Moment hierarchy for the spin-1/2 Heisenberg model on the pendant-spin PtS net, J = (1, 1, 1)

Spins 1/2 sit on the infinite PtS net with one extra site hanging from every site. Its 3D cell has eight sites (A1, A2, B1, B2, C1, C2, D1, D2), and B1(0,1,0) is B1 shifted by (0,1,0) cells. Each cell's twelve bonds form three symmetry classes:
class 1, J₁ = 1: A1–B1, A1–B1(0,1,0), A1–B2, A1–B2(0,1,0), A2–B1, A2–B1(1,0,0), A2–B2(0,0,−1), A2–B2(1,0,−1) (making a connected net)
class 2, J₂ = 1: A1–C2, A2–C1 (to the pendant sites, making dimers)
class 3, J₃ = 1: B1–D1, B2–D2 (to the pendant sites, making dimers)
H = Σ J Sᵢ·Sⱼ counts each bond once, with ħ = 1. Bound the ground-state energy per site, e.

Bounds and proved ranges are rounded outwards (lower ends down, upper ends up), and a tiny safety margin can shift even round values. Gaps and percentages come from the printed numbers.

Let c₁, c₂, c₃ be the means of ⟨S·S⟩ over each class. Then e = c₁ + 0.25 c₂ + 0.25 c₃. Squares give a first bound. Their four-spin terms cancel by S×S = iS, and an unbonded pair is given its extreme S·S.
Let S be A1's spin, and L₁ the sum over B1, B1(0,1,0), B2, B2(0,1,0) and L₂ the spin of C2. For U = −2.04 S − 0.21 L₁ − 0.5 L₂ + iS×(0.42 L₁ + L₂) and V = 1.02 + S·(0.42 L₁ + L₂),
  0 ≤ U†·U + V² = 4.1616 + 3.0744 S·L₁ + 6.16 S·L₂ + 0.1764 L₁² + 0.84 L₁·L₂ + L₂².
On average S·L₁ = 4c₁, S·L₂ = c₂, L₁² ≤ 6, L₁·L₂ ≤ 1 and L₂² = 0.75, so 12.2976 c₁ + 6.16 c₂ ≥ −6.81.
Let S be B1's spin, and L₁ the sum over A1, A1(0,−1,0), A2, A2(−1,0,0) and L₃ the spin of D1. For U = −2.04 S − 0.21 L₁ − 0.5 L₃ + iS×(0.42 L₁ + L₃) and V = 1.02 + S·(0.42 L₁ + L₃),
  0 ≤ U†·U + V² = 4.1616 + 3.0744 S·L₁ + 6.16 S·L₃ + 0.1764 L₁² + 0.84 L₁·L₃ + L₃².
On average S·L₁ = 4c₁, S·L₃ = c₃, L₁² ≤ 6, L₁·L₃ ≤ 1 and L₃² = 0.75, so 12.2976 c₁ + 6.16 c₃ ≥ −6.81.
Multiplying by 0.04073 and 0.04058 and adding gives e ≥ −0.55373 + R, with the remainder R = 0.00009 c₁ − 0.0009 c₂ + 0.00003 c₃ (rounded away from zero). Since c₁ ≥ −3/4, c₂ ≤ 1/4 and c₃ ≥ −3/4, R ≥ −0.00032. So e ≥ −0.5541.

Any state bounds e from above. These repeat a unit along the given cell vectors, perhaps with commuting or disjoint gates on top, so that interval arithmetic can evaluate them on the infinite lattice.
optimized unit | repeated by | e ≤
eight unentangled spins | (1,0,0) (0,1,0) (0,0,1) | −0.375 + 10⁻⁶
eight spins with 12 commuting gates exp(−iθSᶻSᶻ), one a bond, in local axes | (1,0,0) (0,1,0) (0,0,1) | −0.4837
one 16-site cluster | (1,1,0) (1,−1,0) (0,0,1) | −0.4707
one 16-site cluster joined by two 4-site gates | (1,1,0) (1,−1,0) (0,0,1) | −0.4920

The matrix ⟨P†Q⟩ over any list of operators is positive semidefinite in every state. A ground state averaged over symmetries keeps its energy, so entries can be equated under translations and 16 point operations, and many vanish or coincide by spin symmetries and time reversal. Optimizing over the remaining entries, or moments, is a semidefinite program, whose dual certificate is verified in interval arithmetic. Lists are centred on A1, B1, C1 and D1, with 1 included, and reach is the sum of an operator's sites' distances from the centre, in bonds. For example, with A1, B1, C2 as sites 0 to 2, the matrix's real part, summed over components, includes
P \ Q | S₀ | S₁ | S₂ | iS₀×S₁ | iS₀×S₂
S₀ | 3/4 | c₁ | c₂ | −c₁ | −c₂
S₁ | c₁ | 3/4 | ⟨S₁·S₂⟩ | c₁ | 0
S₂ | c₂ | ⟨S₁·S₂⟩ | 3/4 | 0 | c₂
iS₀×S₁ | −c₁ | c₁ | 0 | 3/8 − (1/2)c₁ | (1/2)⟨S₁·S₂⟩
iS₀×S₂ | −c₂ | 0 | c₂ | (1/2)⟨S₁·S₂⟩ | 3/8 − (1/2)c₂

rung | operators added (how many at each centre) | moments | e ≥ | relative gap to −0.4920 | uncertified c₁, c₂, c₃ | seconds
1 | Sᵢ to reach 1 (6+6+2+2) | 10 | −1.1251 | 129% | −0.750, −0.750, −0.750 | <0.1
2 | Sᵢ to reach 3 (54+54+20+20) | 144 | −1.1251 | 129% | −0.750, −0.750, −0.750 | <0.1
3 | Sᵢ·Sⱼ on bonds to reach 3 (21+21+5+5) | 188 | −0.7389 | 50% | −0.459, −0.560, −0.560 | 0.1
4 | Sᵢ×Sⱼ on bonds to reach 3 (21+21+5+5) | 275 | −0.5256 | 6.8% | −0.297, −0.458, −0.457 | 0.3
5 | rank-2 SᵢSⱼ on bonds to reach 3 (21+21+5+5) | 275 | −0.5256 | 6.8% | −0.297, −0.458, −0.457 | 0.3
6 | products of spins two steps apart to reach 2 (72+72+12+12) | 612 | −0.5142 | 4.5% | −0.275, −0.478, −0.478 | 0.9
7 | three-spin products to reach 4 (112+112+16+16) | 1263 | −0.5126 | 4.2% | −0.274, −0.478, −0.478 | 3
8 | Sᵢ to reach 5 (226+226+120+120); Sᵢ×Sⱼ on bonds to reach 5 (59+59+21+21) | 4374 | −0.5074 | 3.1% | −0.271, −0.473, −0.473 | 49
Rank 2 is the symmetric traceless part of the tensor product, and pairs two steps apart get all three products. Three-spin products live on connected triples, as Sᵢ(Sⱼ·Sₖ) and Sᵢ·(Sⱼ×Sₖ). The levels of a two-arm star require c₁ + c₂ ≥ −1, but rungs 1, 2 and 3 have −1.500, −1.500 and −1.019. Rung 4 has −0.755.

Starting from rung 7's −0.5126, each group of operators is either dropped or extended by one shell, and the extensions' gains were used to choose rung 8:
operators | e ≥ if dropped | next reach (how many) | moments | e ≥ if extended
Sᵢ | −0.5168 | 4 (120+120+54+54) | 2273 | −0.5104
Sᵢ·Sⱼ on bonds | −0.5126 | 5 (59+59+21+21) | 1581 | −0.5126
Sᵢ×Sⱼ on bonds | −0.5167 | 5 (59+59+21+21) | 1893 | −0.5100
rank-2 SᵢSⱼ on bonds | −0.5126 | 5 (59+59+21+21) | 2211 | −0.5126
products of spins two steps apart | −0.5146 | not run | – | –
three-spin products | −0.5142 | not run | – | –
Of the extensions that were run, that of Sᵢ×Sⱼ on bonds gains most, 0.0026 or 13% of that rung's gap. Adding Sᵢ·Sⱼ on bonds gained 0.3862 at first, but none of that is lost by dropping them now.

Rung 8 raises the −0.5541 worked out above to −0.5074, with a separate certificate that isn't printed. So −0.5074 ≤ e ≤ −0.4920, which is 0.1170 to 0.1324 below the unentangled state's −0.375. Quantum Monte Carlo on 1152 sites at temperature 1/40 gives an uncertified −0.4961 ± 0.0001, 73% of the way from the lower bound to the upper. Minimizing and maximizing a mean under rung 7 and e ≤ −0.4920 bounds it too.
symmetry-averaged mean | rung 8, uncertified | best trial state | proved range
c₁ | −0.271 | −0.264 | −0.328 to −0.182
c₂ | −0.473 | −0.457 | −0.626 to −0.305
c₃ | −0.473 | −0.457 | −0.625 to −0.305
S·S on A1–D1 (2 steps) | 0.206 | not run | 0.123 to 0.242
S·S on A1–A1(0,1,0) (2 steps) | 0.174 | not run | 0.017 to 0.248
S·S on A1–B1(1,0,0) (3 steps) | −0.144 | not run | −0.272 to 0.073
S·S on A1–C2(0,1,0) (3 steps) | −0.192 | not run | not run
S·S on A1–A1(1,0,0) (4 steps) | 0.144 | not run | not run

At other values of J₃, rung 7 and a state with commuting gates, its repeating unit and angles chosen afresh for each row, give these bounds, beside the rung's uncertified means:
J₃ | e ≥ | e ≤ | relative gap | c₁ | c₂ | c₃ | S·S on A1–D1
0.25 | −0.4353 | −0.4155 | 4.8% | −0.31 | −0.41 | −0.34 | 0.23
0.5 | −0.4581 | −0.4349 | 5.3% | −0.30 | −0.43 | −0.39 | 0.22
0.75 | −0.4840 | −0.4577 | 5.7% | −0.29 | −0.45 | −0.44 | 0.22
1.25 | −0.5437 | −0.5126 | 6.1% | −0.26 | −0.50 | −0.51 | 0.20
1.5 | −0.5769 | −0.5441 | 6.0% | −0.24 | −0.53 | −0.55 | 0.19
2 | −0.6490 | −0.6135 | 5.8% | −0.21 | −0.57 | −0.60 | 0.17